Rydberg blockade on a 13-site fragment of the face-centred cubic lattice, at detuning Δ = 0

Among 13 atoms, the blockaded pairs are 1–4, 2–4, 2–5, 3–5, 4–9, 5–10, 6–8, 6–9, 6–12, 7–10, 7–11, 7–13, 8–12, 9–12, 10–13, 11–13. No such pair may be doubly excited. In units of half the Rabi frequency, H = −Σ σˣᵢ − Δk on the allowed configurations, where k counts excited atoms and Δ = 0. Bound the lowest energy E₀.

Bounds, including those on Hψ/ψ, ⟨k⟩ and the cliques' levels, are rounded outwards (lower ones down, upper ones up). Widths come from the printed bounds.

Keeping the blockade only inside the cliques {1,4}, {2}, {3,5}, {6,9,12}, {7,10,13}, {8}, {11} enlarges the space, which can only lower the energy. Each clique is then a superatom whose drive grows as √size, with lowest level −√3 > −1.733, −√2 > −1.415 and −√1 = −1, so E₀ ≥ −2×1.733 − 2×1.415 − 3×1 = −9.296.

Off-diagonal elements are ≤ 0, so E₀ ≥ min Hψ/ψ for any ψ > 0 (Barta). The N(k) configurations with k excitations leave at most F(k) atoms free to be excited. Take ψ = 0.71ᵏ. Then Hψ/ψ (last column) is lowest for an excited set that leaves the most free:
k | N | such a set | its free atoms | F | −k/0.71 − 0.71F ≥
0 | 1 | {} | {1…13} | 13 | −9.23
1 | 13 | {1} | {2,3,5…13} | 11 | −9.22
2 | 62 | {1,2} | {3,6…13} | 9 | −9.21
3 | 133 | {1,2,3} | {6…13} | 8 | −9.91
4 | 128 | {1,2,3,8} | {7,9,10,11,13} | 5 | −9.19
5 | 51 | {1,2,3,8,9} | {7,10,11,13} | 4 | −9.89
6 | 11 | {1,2,3,8,9,10} | {11} | 1 | −9.17
7 | 1 | {1,2,3,8,9,10,11} | {} | 0 | −9.86
So this ψ gives E₀ ≥ −9.91. From above, ψ = 0.65ᵏ weights the rows by N×0.4225ᵏ ≈ 1, 5.49, 11.1, 10.0, 4.08, 0.687, 0.0626, 0.00240. The unrounded weights give ⟨k⟩ ≥ 2.401, so E₀ ≤ −(2/0.65)⟨k⟩ ≤ −7.38.

Now let ψ be any function of k. Barta gives E₀ ≥ −9.5 if every ratio r(k) = ψ(k+1)/ψ(k) has F(k)r(k) ≤ 9.5 − k/r(k−1). Rounding each down:
  r(0) = 9.5/13 → 0.73
  r(1) = (9.5 − 1/0.73)/11 → 0.739
  r(2) = (9.5 − 2/0.739)/9 → 0.754
  r(3) = (9.5 − 3/0.754)/8 → 0.69
  r(4) = (9.5 − 4/0.69)/5 → 0.74
  r(5) = (9.5 − 5/0.74)/4 → 0.685
  r(6) = (9.5 − 6/0.685)/1 → 0.74
and finally 9.5 − 7/0.74 ≈ 0.041 ≥ 0. This is a tridiagonal eigenproblem with squared off-diagonals (k+1)F(k) = 13, 22, 27, 32, 25, 24, 7. Rayleigh's upper bound replaces F(k) by its mean (k+1)N(k+1)/N(k), giving 13, 2²×62/13 ≈ 19.1, 3²×133/62 ≈ 19.3, 4²×128/133 ≈ 15.4, 5²×51/128 ≈ 9.96, 6²×11/51 ≈ 7.76, 7²×1/11 ≈ 4.45.

Or each excited atom brings its own factor:
atoms | neighbours | factor | true occupation ≈
1, 3 | 1: {4} | 0.83 | 0.44
2 | 2: {4,5} | 0.83 | 0.40
8, 11 | 8: {6,12} | 0.82 | 0.30
4, 5 | 4: {1,2,9} | 0.55 | 0.04
6, 7, 12, 13 | 6: {8,9,12} | 0.41 | 0.08
9, 10 | 9: {4,6,12} | 0.82 | 0.28
Of the 400 configurations, none is worse than the first of these three:
  {1,2,3} excited, {6…13} free: −3/0.83 − 4×0.41 − 4×0.82 ≥ −8.535
  {4,5,6,7} excited, none free: −2/0.55 − 2/0.41 ≥ −8.515
  {1,2,3,8,9} excited, {7,10,11,13} free: −3/0.83 − 2/0.82 − 2×0.41 − 2×0.82 ≥ −8.514
So E₀ ≥ −8.535, against −9.91 with one factor.

Barta's and Rayleigh's bounds, each optimized separately, with parameters counted after symmetry and widths relative to the 7.7331 that driving provably gains:
  ψ(k), from the two tridiagonal eigenvalues (7 parameters): [−9.4968, −7.4148], 27%
  a factor per excited atom (6 parameters): [−8.5046, −7.7090], 10%
  × a function of k (12 parameters): [−8.3081, −7.7138], 7.7%
  × a factor per free atom (16 parameters): [−7.7975, −7.7326], 0.84%
  × second-neighbour pair factors (19 parameters): [−7.7701, −7.7327], 0.48%
  eigenvector (all 400 configurations): [−7.7332, −7.7331]

Elsewhere ψ(k) gives [−2.93, −2.75] at Δ = −4, [−18.41, −16.00] at Δ = 2 and [−140.36, −140.22] at Δ = 20. For large Δ the ends approach −7Δ − 7/Δ and −7Δ − 4.45/Δ.